Kambe's coupling scheme for a Heisenberg magnet on a graph of six sites and ten bonds

Site i has spin sᵢ and spin vector Sᵢ (ħ = 1). Find the lowest eigenvalue E₀, and the fields h at which the magnetization jumps when −hΣᵢ Sᵢᶻ is added, for
  (a) H = 3S₁·S₂ + S₁·S₄ + S₁·S₅ + S₁·S₆ + S₂·S₄ + S₂·S₅ + S₂·S₆ + S₃·S₄ + S₃·S₅ + S₃·S₆, with all spins 1
  (b) H = 5S₁·S₂ + 3S₁·S₄ + 3S₁·S₅ + 3S₁·S₆ + 3S₂·S₄ + 3S₂·S₅ + 3S₂·S₆ + 3S₃·S₄ + 3S₃·S₅ + 3S₃·S₆, with all spins 1/2
  (c) H = 2S₁·S₂ + 3S₁·S₄ + 3S₁·S₅ + 3S₁·S₆ + 3S₂·S₄ + 3S₂·S₅ + 3S₂·S₆ + 3S₃·S₄ + 3S₃·S₅ + 3S₃·S₆, with all spins 1/2

(a) Let A = S₁ + S₂, B = A + S₃, C = S₄ + S₅, D = C + S₆, S = B + D. Then
  H = 3S₁·S₂ + B·D = (3/2)A² − (1/2)B² − (1/2)D² + (1/2)S² − 6.
These squares commute, a group of spin p has the square p(p + 1), and only the triangle rule ties their spins. For each spin of each group, keep the least sum of the terms within it, with the spins of its two parts that reach it:
  For A, spin 0 gives 0; 1 gives 3; 2 gives 9
  For B, spin 0 from (1, 1) gives 3; 1 from (0, 1) gives −1; 2 from (1, 1) gives 3 − 3 = 0; 3 from (2, 1) gives 9 − 6 = 3
  For C, spin 0 gives 0; 1 gives 0; 2 gives 0
  For D, spin 0 from (1, 1) gives 0; 1 from (0, 1) gives −1; 2 from (1, 1) gives −3; 3 from (2, 1) gives −6
  For S, spin 0 from (2, 2) gives −3; 1 from (2, 3) gives −6 + 1 = −5; 2 from (1, 3) gives −1 − 6 + 3 = −4; 3 from (1, 3) gives −1 − 6 + 6 = −1; 4 from (1, 3) gives −1 − 6 + 10 = 3; 5 from (2, 3) gives −6 + 15 = 9; 6 from (3, 3) gives 3 − 6 + 21 = 18

So E₀ = −5 − 6 = −11, at total spin 1. Minimizing each square separately would give −18, 64% too low. The slopes of the lower convex hull of the last line are the fields: the magnetization jumps to 2 at h = 1, to 3 at h = 3, to 4 at h = 4, to 5 at h = 6 and to 6 at h = 9.

(b) With the same groups,
  H = 5S₁·S₂ + 3B·D = (5/2)A² − (3/2)B² − (3/2)D² + (3/2)S² − 15/4.
The least partial sums are
  For A, spin 0 gives 0; 1 gives 5
  For B, spin 1/2 from (0, 1/2) gives −9/8; 3/2 from (1, 1/2) gives 5 − 45/8 = −5/8
  For C, spin 0 gives 0; 1 gives 0
  For D, spin 1/2 from (0, 1/2) gives −9/8; 3/2 from (1, 1/2) gives −45/8
  For S, spin 0 from (3/2, 3/2) gives −5/8 − 45/8 = −25/4; 1 from (1/2, 3/2) gives −9/8 − 45/8 + 3 = −15/4; 2 from (1/2, 3/2) gives −9/8 − 45/8 + 9 = 9/4; 3 from (3/2, 3/2) gives −5/8 − 45/8 + 18 = 47/4

So E₀ = −25/4 − 15/4 = −10, at total spin 0. Minimizing each square separately would give −15, 50% too low. The magnetization jumps to 1 at h = 5/2, to 2 at h = 6 and to 3 at h = 19/2.

(c) With the same groups,
  H = 2S₁·S₂ + 3B·D = A² − (3/2)B² − (3/2)D² + (3/2)S² − 3/2.
The least partial sums are
  For A, spin 0 gives 0; 1 gives 2
  For B, spin 1/2 from (0, 1/2) gives −9/8; 3/2 from (1, 1/2) gives 2 − 45/8 = −29/8
  For C, spin 0 gives 0; 1 gives 0
  For D, spin 1/2 from (0, 1/2) gives −9/8; 3/2 from (1, 1/2) gives −45/8
  For S, spin 0 from (3/2, 3/2) gives −29/8 − 45/8 = −37/4; 1 from (3/2, 3/2) gives −29/8 − 45/8 + 3 = −25/4; 2 from (3/2, 3/2) gives −29/8 − 45/8 + 9 = −1/4; 3 from (3/2, 3/2) gives −29/8 − 45/8 + 18 = 35/4

So E₀ = −37/4 − 3/2 = −43/4, at total spin 0. Minimizing each square separately would give −51/4, 19% too low. The magnetization jumps to 1 at h = 3, to 2 at h = 6 and to 3 at h = 9.